Random pinning in a harmonic ruby lattice: the zero-point energy

Atoms of mass 1 on the infinite ruby lattice (the 3.4.6.4 tiling) have one displacement x each. A site has 2 hexagon bonds and 2 triangle bonds. A bond costs ½K(x_i − x_j)², with K = 1 (hexagon) and 2 (triangle), and each site has a tether ½x². Independently, with probability 1/3, each tether has its stiffness multiplied by 4.
Bound the quantum ground-state energy per atom, e, with ħ = 1.

Bounds and ranges, including those in percent, are rounded outwards (lower ends down, upper ends up). Gaps and other percentages come from the printed bounds.

Let ξ = 1 or 4 be the factor on a tether's stiffness, so that ξ_k = ⟨ξᵏ⟩ = 2, 6, 22, 86. With D the force-constant matrix in mass-weighted coordinates, e = ½ tr √D per atom. This is 1.277784 to 1.277785 if every ξ = 1, and 1.558207 to 1.558208 if every ξ = 4. It is jointly concave in the ξ's and, as a trace norm, jointly convex in their square roots. By Jensen's inequality, the uniform crystal with ξ = 2 gives e ≤ 1.3798, and that with ξ = 16/9 = ⟨√ξ⟩² gives e ≥ 1.3580. Raising one ξ lowers D^(−1/2), and with it the slope of e in any other, so e is also concave in the probability. Two pure domains thus give e ≥ 2/3 × 1.277784 + 1/3 × 1.558207 ≥ 1.3712.

At most μ₀ = 1 mode per atom can have ω > 0. The moments μ_k = tr Dᵏ per atom are sums over closed walks on the atoms. Staying has the weight (6 + ξ)/m, and stepping along a bond −K/m. Using one tether j times brings a factor ξ_j:
μ₁ = 6 + ξ₁ = 8
μ₂ = 46 + 12ξ₁ + ξ₂ = 76
μ₃ = 380 + 138ξ₁ + 18ξ₂ + ξ₃ = 786
μ₄ = 3254 + 1520ξ₁ + 256ξ₂ + 20ξ₁² + 24ξ₃ + ξ₄ = 8524

Now 2e sums ω over the modes, and μ_k sums ω²ᵏ. By Hölder's inequality, e ≤ ½√(μ₀μ₁) ≤ 1.4143 and e ≥ ½√(μ₁³/μ₂) ≥ 1.2977. Polynomials that are nonnegative for ω ≥ 0 and have no odd power beyond ω, summed over the modes, do better:
(ω − 2)²(ω − 3)²(ω² + 10ω + 31) = ω⁶ − 32ω⁴ + 583ω² − 1500ω + 1116 ≥ 0, so 3000e ≤ 1116μ₀ + 583μ₁ − 32μ₂ + μ₃, or e ≤ 1.3780.
ω(ω − 3)⁴(ω³ + 12ω² + 52.2ω + 86.4) = ω⁸ − 37.8ω⁶ + 567ω⁴ − 5103ω² + 6998.4ω ≥ 0, so 13996.8e ≥ 5103μ₁ − 567μ₂ + 37.8μ₃ − μ₄, or e ≥ 1.3516.

Such polynomials with n double roots need the moments up to μ_2n, and the best roots are Gauss nodes. The moments are exact, from an expansion in the fluctuations of ξ with the listed number of terms.
n | μ_2n/μ_(2n−1) | terms | e ≥ | e ≤ | gap/upper bound | seconds from n − 1 to n
2 | 10.8 | 22 | 1.3584 | 1.3757 | 1.3% | 0.003
3 | 11.4 | 70 | 1.37009 | 1.37305 | 0.22% | 0.003
4 | 11.8 | 210 | 1.37202 | 1.37274 | 0.052% | 0.005
5 | 12.1 | 609 | 1.372543 | 1.372685 | 0.010% | 0.006
6 | 12.3 | 1727 | 1.372636 | 1.372677 | 0.0030% | 0.01
7 | 12.4 | 4817 | 1.372665 | 1.372675 | 0.00073% | 0.03
In all, 1.372665 ≤ e ≤ 1.372675.

The random mixture lies 0.102% to 0.104% above two pure domains. At other probabilities, with n = 12:
probability | μ₁ | μ₂ | e ≥ | e ≤ | excess over domains
0.1 | 7.3 | 64.1 | 1.306429 | 1.306430 | 0.046% to 0.047%
0.25 | 7.75 | 71.75 | 1.349104 | 1.349105 | 0.090% to 0.091%
0.5 | 8.5 | 84.5 | 1.419536 | 1.419537 | 0.108% to 0.109%
0.75 | 9.25 | 97.25 | 1.489205 | 1.489206 | 0.074% to 0.075%
0.9 | 9.7 | 104.9 | 1.530681 | 1.530682 | 0.033% to 0.034%